Spin conditions in density-matrix bounds: BSi, (5e, 6o)

The bond length is set to 1.91 Å. H is the Coulomb Hamiltonian of 5 electrons in the 6 natural orbitals of a CASSCF/def2-SVP solution, averaged equally over ⁴A₂ and ²A₁, with 7 inner orbitals (5 a₁, 1 b₁, 1 b₂) kept full. This finite model is defined by its integrals in double precision, and its lower bounds say nothing about the continuum.

Orbitals (C2v labels; main atomic weights):
1 (a₁): σ on Si; Si 3s 53%, Si 3p 33%
2 (a₁): σ on B; B 2p 60%, B 2s 27%
3 (b₁), 4 (b₂): π; Si 3p 54%, B 2p 45%
5 (b₁), 6 (b₂): π*; B 2p 51%, Si 3p 45%

The determinant Φ with occupations |211100⟩ and unpaired spins up lies at −313.3375 hartree. E is H's lowest quartet eigenvalue, in millihartree (mEh) from there, and −E will be called the correlation energy. How much does each way of imposing the spin tighten the lower bound, and can the bounds order the quartet and the doublet of this H?

Energy bounds are rounded outwards (lower ones down, upper ones up). The gaps and percentages that follow come from the printed numbers, and are rounded up where marked ≤.

⟨H⟩ is linear in the one- and two-electron density matrices (the moments), so its minimum under conditions that every state obeys is a lower bound, here certified in interval arithmetic. The minimizing moments are called the optimum. With annihilators a, occupations n = a†a and their total N, ⟨B†B⟩ ≥ 0 for any linear combination B of monomials aa (D), a†a† (Q) or a†a (G). For aaa (T1) or a†aa (T2), the three-electron terms cancel in ⟨B†B + BB†⟩ ≥ 0. T2′ is ⟨B†B + CC†⟩ ≥ 0, where C is of type a†aa and B adds single annihilators to it.

Full CI (24 ⁴A₂ functions) gives a state Ψ with the leading weights |211100⟩ 0.927, |210011⟩ 0.016, |120110⟩ 0.010, |121001⟩ 0.010, |011120⟩ 0.0087, |011102⟩ 0.0087 and occupations 1.919, 1.013, 0.980, 0.980, 0.055, 0.055. Ψ proves E ≤ −34.416 and is numerically exact, so a lower bound's gap to that is its own slack. The lowest doublet (²A₁, led by |210200⟩ 0.453, |212000⟩ 0.453) is at most 2.357 and the lowest sextet (⁶B₁, led by |111101⟩ 0.906, |110111⟩ 0.094) is at most 108.3.

With only ⟨X(N − 5)⟩ = 0, for X = 1 or a†a, every spin is admitted. ⟨X(S_z − 3/2)⟩ = 0 admits every S ≥ 3/2. ⟨S²⟩ = 15/4 on spin-averaged moments admits mixtures, such as 5/8 doublet and 3/8 sextet (5/8×3/4 + 3/8×35/4 = 15/4). Those trial states give 5/8×2.357 + 3/8×108.3 ≈ 42.1, which is above E, so this mixture does no harm. One can also fix ⟨S²⟩ together with any S_z of the quartet. In the top component, S_z = 3/2, which is Ψ's and has 4 ↑ and 1 ↓ electrons, ⟨S₋S₊⟩ = 15/4 − 3/2×5/2 = 0, so ⟨XS₊⟩ = 0 as well.

Lower bounds on E, with gaps over the correlation energy:
imposed | moments | DQG | DQG+T1 | DQG+T1+T2′ | seconds | ⟨S²⟩ at DQG
no spin | 120 | −60.5 (76%) | −49.97 (45%) | −36.46 (5.9%) | 0.08/0.1/0.4 | 3.06
S², averaged | 120 | −55.6 (62%) | −44.21 (28%) | −36.44 (5.9%) | 0.06/0.1/0.5 | 3.75
S_z = 3/2 alone | 276 | −35.513 (3.2%) | −34.417 (≤ 0.0030%) | −34.417 (≤ 0.0030%) | 0.2/0.4/1.7 | 3.76
S², S_z = 1/2 | 276 | −53.57 (56%) | −41.97 (22%) | −35.808 (4.0%) | 0.2/0.4/1.5 | 3.75
S², S_z = 3/2, S₊ | 276 | −35.482 (3.1%) | −34.417 (≤ 0.0030%) | −34.417 (≤ 0.0030%) | 0.3/0.4/1.5 | 3.75

The top component closes 95% of the averaged DQG gap.

Even in the top component, the DQG optimum violates T1, for example on orbitals 1 [σ on Si], 3, 4 [π] and 5, 6 [π*]. Take B₁ = a₄↑a₃↑a₁↓ and B₂ = a₆↑a₅↑a₁↓ (braces are anticommutators).
rounded mean of | Ψ | DQG
{B₁†, B₁} = n₁↓n₃↑n₄↑ + (1−n₁↓)(1−n₃↑)(1−n₄↑) = 1 − n₁↓ − n₃↑ − n₄↑ + n₁↓n₃↑ + n₁↓n₄↑ + n₃↑n₄↑ | 0.928 | 0.922
{B₂†, B₂} = n₁↓n₅↑n₆↑ + (1−n₁↓)(1−n₅↑)(1−n₆↑) | 0.017 | 0.014
{B₁†, B₂} = [n₁↓ + (1−n₁↓)]a†₃↑a†₄↑a₆↑a₅↑ = a†₃↑a†₄↑a₆↑a₅↑ | −0.122 | −0.129
In the last column the cross term's size exceeds the Cauchy–Schwarz limit √(0.922×0.014) = 0.114. For B = B₁ + 6B₂, ⟨B†B + BB†⟩ = 0.922 + 36×0.014 − 12×0.129 = −0.122, against 0.076 in Ψ. Alone, this 2×2 block gives E ≥ −35.304, closing 17% of the gap.

There too, the DQG optimum violates T2, for example on orbitals 2 [σ on B], 3, 4 [π] and 5, 6 [π*]. Take B₁ = a†₃↑a₆↑a₂↓ and B₂ = a†₅↑a₄↑a₂↓.
rounded mean of | Ψ | DQG
{B₁†, B₁} = n₂↓(1−n₃↑)n₆↑ + (1−n₂↓)n₃↑(1−n₆↑) = n₃↑ − n₂↓n₃↑ + n₂↓n₆↑ − n₃↑n₆↑ | 0.9450 | 0.9391
{B₂†, B₂} = n₂↓n₄↑(1−n₅↑) + (1−n₂↓)(1−n₄↑)n₅↑ | 0.0168 | 0.0147
{B₁†, B₂} = −[n₂↓ + (1−n₂↓)]a†₅↑a†₆↑a₄↑a₃↑ = −a†₅↑a†₆↑a₄↑a₃↑ | 0.1225 | 0.1290
In the last column the cross term's size exceeds the Cauchy–Schwarz limit √(0.9391×0.0147) = 0.1175. For B = B₁ − 6B₂, ⟨B†B + BB†⟩ = 0.9391 + 36×0.0147 − 12×0.1290 = −0.0797, against 0.0798 in Ψ. Alone, this 2×2 block gives E ≥ −35.357, closing 12% of the gap.

With averaged moments, the DQG optimum violates T1, for example on orbitals 3 [π] and 5 [π*]. For B = a₅↑a₃↓a₃↑, {B†, B} = n₃↑n₃↓n₅↑ + (1−n₃↑)(1−n₃↓)(1−n₅↑) = 1 − n₃↑ − n₃↓ − n₅↑ + n₃↑n₃↓ + n₃↑n₅↑ + n₃↓n₅↑ has the mean 0.018 in the averaged Ψ, but −0.008 in that optimum.

The doublet is bounded with averaged moments and ⟨S²⟩ = 3/4. With the top component's bounds and the two trial energies, that encloses its height above the quartet.
conditions | doublet ≥ | at least | at most
DQG | −42.7 | −42.7 − (−34.416) = −8.284 | 2.357 − (−35.482) = 37.839
DQG+T1 | −31.3 | −31.3 − (−34.416) = 3.116 | 2.357 − (−34.417) = 36.774
DQG+T1+T2′ | −6.58 | −6.58 − (−34.416) = 27.836 | 2.357 − (−34.417) = 36.774
DQG+T1 proves that the quartet is the lower of the two in these orbitals, and the last rung pins the splitting to a width of 8.938, or 24% of the trial energies' difference.